Making a bootstrap see the offset charge of a loop of four Josephson junctions

Superconducting islands 1, 2 and 3 and the ground, 0, are joined by the junctions 1–0, 1–3, 2–0 and 2–3 (flux phase π). A junction of the default area, 1, has capacitance C and Josephson energy 1, in units of e²/2C. H = 4(n − g)ᵀc⁻¹(n − g) + V, where c is the capacitance matrix in units of C, nⱼ = −i ∂/∂φⱼ counts Cooper pairs, with no cut-off, the offset charges are g = (0.2, 0, 0.5), and
  V = −cos φ₁ − cos φ₂ − cos(φ₁ − φ₃) + cos(φ₂ − φ₃).
Bound the ground energy E₀.

Bounds, including those on the charging energy, ε and the shift, are rounded outwards (lower ones down, upper ones up). Gaps and percentages come from the printed numbers.

Here c = [2, 0, −1; 0, 2, −1; −1, −1, 2], so the charging energy at g = 0 is 3n₁² + 2n₁n₂ + 4n₁n₃ + 3n₂² + 4n₂n₃ + 4n₃². With the offsets it is 3n₁² + 2n₁n₂ + 4n₁n₃ + 3n₂² + 4n₂n₃ + 4n₃² − 3.2n₁ − 2.4n₂ − 4.8n₃ + 1.52. With uⱼ = exp(iφⱼ), n − g has the same commutators as n, so squares alone can't prove more than the ground energy at g = 0. But charges are integers, which makes each of these products P nonnegative:
  n₁(n₁ − 1), n₂(n₂ − 1), n₃(n₃ − 1), (n₁ + n₂)(n₁ + n₂ − 1), (n₁ + n₃)(n₁ + n₃ − 1), (n₂ + n₃)(n₂ + n₃ − 1), (n₁ − n₃)(n₁ − n₃ + 1), (n₁ − n₂)(n₁ − n₂ − 1), (n₂ − n₃)(n₂ − n₃ + 1), (n₁ + n₂ + n₃)(n₁ + n₂ + n₃ − 1)

Subtracting
  0.9n₃(n₃ − 1) + 0.4(n₁ + n₃)(n₁ + n₃ − 1) + 0.9(n₂ + n₃)(n₂ + n₃ − 1) + 0.4(n₁ + n₂ + n₃)(n₁ + n₂ + n₃ − 1)
leaves the charging energy 2.2n₁² + 1.2n₁n₂ + 2.4n₁n₃ + 1.7n₂² + 1.4n₂n₃ + 1.4n₃² − 2.4n₁ − 1.1n₂ − 2.2n₃ + 1.52, which is at least 0.5992 for all real n. Its offset can only raise the energy, so E₀ ≥ 0.5992 + min ε, where ε is the local energy of any exp F under 2.2n₁² + 1.2n₁n₂ + 2.4n₁n₃ + 1.7n₂² + 1.4n₂n₃ + 1.4n₃² + V. Take
  F = 0.31 cos φ₁ + 0.35 cos φ₂ + 0.37 cos(φ₁ − φ₃) − 0.35 cos(φ₂ − φ₃)
  ∂₁F = −0.31 sin φ₁ − 0.37 sin(φ₁ − φ₃)
  ∂₂F = −0.35 sin φ₂ + 0.35 sin(φ₂ − φ₃)
  ∂₃F = 0.37 sin(φ₁ − φ₃) − 0.35 sin(φ₂ − φ₃)
  ε = −0.3961 − 0.318 cos φ₁ − 0.405 cos φ₂ + 0.0078 cos φ₃ + 0.10571 cos 2φ₁ + 0.0651 cos(φ₁ + φ₂) − 0.556 cos(φ₁ − φ₃) − 0.05215 cos(φ₁ − φ₂) + 0.104125 cos 2φ₂ + 0.405 cos(φ₂ − φ₃) + 0.1147 cos(2φ₁ − φ₃) + 0.05215 cos(φ₁ + φ₂ − φ₃) − 0.0651 cos(φ₁ − φ₂ + φ₃) + 0.01295 cos(φ₁ − φ₂ − φ₃) − 0.1225 cos(2φ₂ − φ₃) + 0.08214 cos(2φ₁ − 2φ₃) − 0.01295 cos(φ₁ + φ₂ − 2φ₃) + 0.104125 cos(2φ₂ − 2φ₃)
A sum of squares proves ε ≥ −1.3, so E₀ ≥ −0.7008. On the charge states (−1, 0, 1), (0, −1, 1), (0, 0, 1), (0, 1, 0), (1, 0, 0), (1, 0, 1),
  H = [2.92, 0, −0.5, 0, 0, 0; 0, 2.12, −0.5, 0, 0, 0; −0.5, −0.5, 0.72, 0.5, −0.5, −0.5; 0, 0, 0.5, 2.12, 0, 0; 0, 0, −0.5, 0, 1.32, 0; 0, 0, −0.5, 0, 0, 4.52],
and the vector (0.18, 0.25, 1, −0.25, 0.42, 0.11) gives E₀ ≤ 0.12.

Level L imposes ⟨O†O⟩ ≥ 0 on products of up to L of V's exponentials, or up to L − 1 and one charge, and ⟨O†PO⟩ ≥ 0 on products of up to L − 1. The duals are checked exactly. The gap is the distance to the best upper bound, relative to the shift E₀(g) − E₀(0) ≈ 0.528.

L | free moments | lower bound without P | with P | gap | seconds
1 | 38 | −0.92 | −0.65 | 1.1 | 0.07
2 | 340 | −0.5988 | −0.0953 | 0.065 | 9

A trial state with all |nⱼ| ≤ 9 gives E₀ ≤ −0.061. At g = 0, the last bound without P and a similar trial state put E₀(0) in [−0.5988, −0.5896], so the shift lies in [0.4943, 0.5378]. At level 2 the heaviest term with P is about 0.69 O†PO, with P = (n₂ + n₃)(n₂ + n₃ − 1) and O ≈ 1 − 0.1u₂ − 0.1u₂⁻¹ + 0.1u₁⁻¹ − 0.1u₁u₃⁻¹ − 0.2u₂u₃⁻¹ − 0.1u₁⁻¹u₃, rounded to tenths and without any smaller terms.

kept at level 2 (selected cases) | lower bound | part of the full gain
no P | −0.5988 | 0%
only ⟨P⟩ ≥ 0 | −0.3281 | 53.8%
only single islands' P | −0.3281 | 53.8%
only P = n₁(n₁ − 1) | −0.5390 | 11.9%
only P = n₂(n₂ − 1) | −0.5988 | 0%
only P = n₃(n₃ − 1) | −0.3496 | 49.5%
only P = (n₁ + n₂)(n₁ + n₂ − 1) | −0.5761 | 4.5%
only P = (n₁ + n₃)(n₁ + n₃ − 1) | −0.4666 | 26.3%
only P = (n₂ + n₃)(n₂ + n₃ − 1) | −0.3496 | 49.5%
only P = (n₁ + n₂ + n₃)(n₁ + n₂ + n₃ − 1) | −0.4666 | 26.3%
everything | −0.0953 | 100%

The last optimum without P has ⟨n⟩ = g, and its least ⟨P⟩ is ⟨(n₂ + n₃)(n₂ + n₃ − 1)⟩ = −0.17, which no integer charge allows.

As the first offset varies:

g₁ | E₀, from level 2 and a trial state
0 | [0.04, 0.18]
0.1 | [−0.009, 0.043]
0.3 | [−0.160, −0.133]
0.4 | [−0.198, −0.174]